Stark shift of thiophene-2-carboxylic acid at 30 kV/cm

Treat thiophene-2-carboxylic acid (SMILES O=C(O)c1cccs1), with the dihedrals S–C–C–O(terminal) near 0° and O–C–O–H near 0°, as a rigid rotor with principal axes a, b and c, ignoring nuclear spin and any torsion or inversion (whose tunnelling can average away a component of a real dipole). Its calculated dipole (B3LYP/def2-SVPD) is 1.63 D along the a axis and 2.12 D along the b axis. With no angular momentum about the field, a state is a function of the field's direction n = (x, y, z) in the frame (a, b, c). In GHz, with its rounded rotational constants, a coupling of 0.5034 per D·kV/cm and L = −i n×∇ on the unit sphere,

H = 3.72 L_x² + 1.41 L_y² + 1.02 L_z² − 24.6x − 32y.

Bound its lowest eigenvalue E, and how well 30 kV/cm orients the dipole. All claims are about this model, not about experiment.

Bounds, including derived ones and any figure marked "at least", are rounded outwards (lower ones down, upper ones up), and the field term's minimum is rounded down. Gaps and percentages come from the printed bounds.

The field term alone gives E ≥ −40.3629. To use the kinetic energy, take Barta's bound E ≥ min Hψ/ψ with ψ = exp(k·n). The linear part of this local energy is (2.43k_x − 24.6)x + (4.74k_y − 32)y, when k_z = 0, and the rest is −3.72(n×k)_x² − 1.41(n×k)_y² − 1.02(n×k)_z². Cancelling the linear part, with k ≈ (10.1, 6.75, 0), proves E ≥ −315, worse than before. The better choice k = (1.8, 1.9, 0) has

Hψ/ψ ≈ −20.226x − 22.994y − 3.682x² + 6.977xy − 3.305y² − 17.998z².

Add 18(x² + y² + z² − 1), which is zero, and complete the squares:

14.32(x + 0.2436y − 0.7063)² + 13.85(y − 0.6524)² + 0.0024z² − 31.036.

Done in exact fractions, this gives E ≥ −31.04.

From above, k = (2.3, 2.4, 0) has |⟨n⟩| = coth 2|k| − 1/(2|k|) = 0.849589, with |k| = 3.32415, and energy (0.849589/3.32415)(1.215·2.3² + 2.37·2.4² − 24.6·2.3 − 32·2.4). Hence E ≤ −28.95.

For a convergent ladder, keep the spherical harmonics up to J, and within the rest replace the field term by its minimum, about −40.3629. That lowers H and leaves only shell J + 1 coupled; higher shells lie above 1.02(J + 2)(J + 3) − 40.3629. At J = 0 the coupled levels solve E = −24.6²/[3(−37.93 − E)] − 32²/[3(−35.62 − E)], the rest of shell 1 lies at −35.23, and the bound is the least of all these.

J | lower | Ritz (upper) | gap/|E| | time
0 | −48 | 0 | 165% | 5 ms
1 | −43 | −21 | 75% | 4 ms
2 | −36.1 | −27.3 | 30% | 4 ms
3 | −30.5 | −28.8 | 5.8% | 5 ms
4 | −29.22 | −29.10 | 0.41% | 6 ms
5 | −29.1448 | −29.1384 | 0.022% | 9 ms
6 | −29.14164 | −29.14134 | 0.0010% | 10 ms
7 | −29.141514 | −29.141503 | 3.8×10⁻⁵% | 10 ms
8 | −29.141511 | −29.141510 | 3.4×10⁻⁶% | 20 ms

So the exponentials miss E by 6.5% from below and 0.66% from above, and the ladder passes them at J = 3 and J = 4. Second-order perturbation theory, −(24.6²/2.43 + 32²/4.74)/3 = −155, is too low by at least 120. Harmonic libration about the field, with quanta 9.074 and 15.20, gives half their sum less 40.3629, or −28.23, too high by at least 0.91. Taken alone, the dipole along a gives [−17.498, −17.497] and the dipole along b gives [−21.180, −21.179]; their sum is too low by at least 9.5.

E is concave in the field, and its slope against the relative field is −√(24.6² + 32²)⟨cos⟩, for the angle between dipole and field. At 29.7 and 30.3 kV/cm it is at least −28.79901 and −29.48432, against at most −29.14151 midway. So (−28.79901 + 29.14151)/0.01 ≤ √(24.6² + 32²)⟨cos⟩ ≤ (−29.14151 + 29.48432)/0.01, and for thiophene-2-carboxylic acid ⟨cos⟩ lies in [0.84855, 0.84933]. The last Ritz state has ⟨n⟩ = (0.573, 0.63, 0), uncertified, for a dipole along (0.609, 0.793, 0). The next eigenvalue of this H, 2.43 above E without a field, lies in [−19.66281, −19.66279] by the last row's matrices, which is 9.47870 to 9.47873 above it.

Gaps and ratios use the printed bounds unless stated. Intermediate decimals and uncertified values are each rounded from full precision. The comparisons with E use the table's best bounds, which are tighter than the worked exponentials'.